Local energies for a lattice exciton on two tetrahedra that share an edge

The bonds ⟨ij⟩ are 1–2, 1–3, 1–4, 2–3, 2–4, 3–4, 3–5, 3–6, 4–5, 4–6, 5–6. An electron hops with amplitude −t and a hole with −t′. They have energy U on the same site and V on bonded sites. Enclose the lowest eigenvalue E₀ for
  (a) t = 1; t′ = 3; U = −3; V = −2
  (b) t = 2; t′ = 3; U = −4; V = −1

Bounds are rounded outwards (lower ones down, upper ones up). Percentages come from the rounded numbers as printed.

(a) Let ψ depend on the particles' sites, in the order named. No off-diagonal element is positive, so by Perron–Frobenius some ground state is nonnegative and has every symmetry. Up to the site permutations (1 5 2 6), (1 2) and (3 4), the amplitudes (with their weights) are ψ₁ on [1,1] (4), ψ₂ on [1,2] (4), ψ₃ on [1,3] (8), ψ₄ on [1,5] (8), ψ₅ on [3,1] (8), ψ₆ on [3,3] (2), ψ₇ on [3,4] (2). The weight w counts the configurations that share an amplitude. H is symmetric for the squared norm Σ wψ², and ⟨H⟩ = Σ wψ(Hψ)/Σ wψ². On the amplitudes, H acts as
  (Hψ)₁ = −3ψ₁ − 4ψ₂ − 6ψ₃ − 2ψ₅
  (Hψ)₂ = −4ψ₁ − 2ψ₂ − 6ψ₃ − 2ψ₅
  (Hψ)₃ = −3ψ₁ − 3ψ₂ − 6ψ₃ − 6ψ₄ − ψ₆ − ψ₇
  (Hψ)₄ = −6ψ₃ − 4ψ₄ − 2ψ₅
  (Hψ)₅ = −ψ₁ − ψ₂ − 2ψ₄ − 6ψ₅ − 3ψ₆ − 3ψ₇
  (Hψ)₆ = −4ψ₃ − 12ψ₅ − 3ψ₆ − 4ψ₇
  (Hψ)₇ = −4ψ₃ − 12ψ₅ − 4ψ₆ − 2ψ₇
The row sums are −15, −14, −20, −12, −16, −23, −22, so E₀ ≥ −23 (Gershgorin).

For any positive ψ, the lowest level is a weighted average of the entry-by-entry ratios Hψ/ψ, as the overlap of ψ with that nonnegative ground state shows. So the least ratio is a lower bound (Barta), while ⟨H⟩ is an upper bound. ψ = (3, 3, 4, 3, 4, 6, 6) gives Hψ = (−53, −50, −72, −44, −72, −106, −100), with ratios of about −17.67, −16.67, −18, −14.67, −18, −17.67, −16.67. The least gives E₀ ≥ −18, and ⟨H⟩ = (−636 − 600 − 2304 − 1056 − 2304 − 1272 − 1200)/(36 + 36 + 128 + 72 + 128 + 72 + 72) = −2343/136 ≤ −17.2279.

ψ = (9, 9, 12, 8, 12, 18, 17) gives Hψ = (−159, −150, −209, −128, −211, −314, −298), with ratios of about −17.67, −16.67, −17.42, −16, −17.58, −17.44, −17.53. The least gives E₀ ≥ −53/3 ≥ −17.6667, and ⟨H⟩ = (−5724 − 5400 − 20064 − 8192 − 20256 − 11304 − 10132)/(324 + 324 + 1152 + 512 + 1152 + 648 + 578) ≤ −17.2861.

ψ = (38, 36, 49, 30, 52, 78, 74) gives Hψ = (−656, −622, −848, −518, −902, −1350, −1280), with ratios of about −17.26, −17.28, −17.31, −17.27, −17.35, −17.31, −17.30. The least gives E₀ ≥ −451/26 ≥ −17.3462, and ⟨H⟩ = (−99712 − 89568 − 332416 − 124320 − 375232 − 210600 − 189440)/(5776 + 5184 + 19208 + 7200 + 21632 + 12168 + 10952) ≤ −17.3074.

Hence −17.3462 ≤ E₀ ≤ −17.3074, a gap of 0.27% of the trial energy's depth below the best unsymmetrized configuration (at −3). Numerically (uncertified) E₀ ≈ −17.3075, so the lower bound has over 99% of the slack.

(b) Now
  (Hψ)₁ = −4ψ₁ − 5ψ₂ − 6ψ₃ − 4ψ₅
  (Hψ)₂ = −5ψ₁ − ψ₂ − 6ψ₃ − 4ψ₅
  (Hψ)₃ = −3ψ₁ − 3ψ₂ − 6ψ₃ − 6ψ₄ − 2ψ₆ − 2ψ₇
  (Hψ)₄ = −6ψ₃ − 5ψ₄ − 4ψ₅
  (Hψ)₅ = −2ψ₁ − 2ψ₂ − 4ψ₄ − 6ψ₅ − 3ψ₆ − 3ψ₇
  (Hψ)₆ = −8ψ₃ − 12ψ₅ − 4ψ₆ − 5ψ₇
  (Hψ)₇ = −8ψ₃ − 12ψ₅ − 5ψ₆ − ψ₇
The row sums are −19, −16, −22, −15, −20, −29, −26, so E₀ ≥ −29.

ψ = (3, 3, 3, 2, 3, 5, 4) gives Hψ = (−57, −48, −66, −40, −65, −100, −89), with ratios of about −19, −16, −22, −20, −21.67, −20, −22.25. The least gives E₀ ≥ −89/4 = −22.25, and ⟨H⟩ = (−684 − 576 − 1584 − 640 − 1560 − 1000 − 712)/(36 + 36 + 72 + 32 + 72 + 50 + 32) = −1126/55 ≤ −20.4727.

ψ = (9, 8, 11, 7, 11, 18, 16) gives Hψ = (−186, −163, −227, −145, −230, −372, −326), with ratios of about −20.67, −20.375, −20.64, −20.71, −20.91, −20.67, −20.375. The least gives E₀ ≥ −230/11 ≥ −20.9091, and ⟨H⟩ = (−6696 − 5216 − 19976 − 8120 − 20240 − 13392 − 10432)/(324 + 256 + 968 + 392 + 968 + 648 + 512) = −62/3 ≤ −20.6666.

ψ = (42, 37, 51, 33, 52, 84, 74) gives Hψ = (−867, −761, −1057, −679, −1076, −1738, −1526), with ratios of about −20.64, −20.57, −20.73, −20.58, −20.69, −20.69, −20.62. The least gives E₀ ≥ −1057/51 ≥ −20.7255, and ⟨H⟩ = (−145656 − 112628 − 431256 − 179256 − 447616 − 291984 − 225848)/(7056 + 5476 + 20808 + 8712 + 21632 + 14112 + 10952) ≤ −20.6680.

Hence −20.7255 ≤ E₀ ≤ −20.6680, a gap of 0.34% of the trial energy's depth below the best unsymmetrized configuration (at −4). Numerically E₀ ≈ −20.6681, so the lower bound has over 99% of the slack.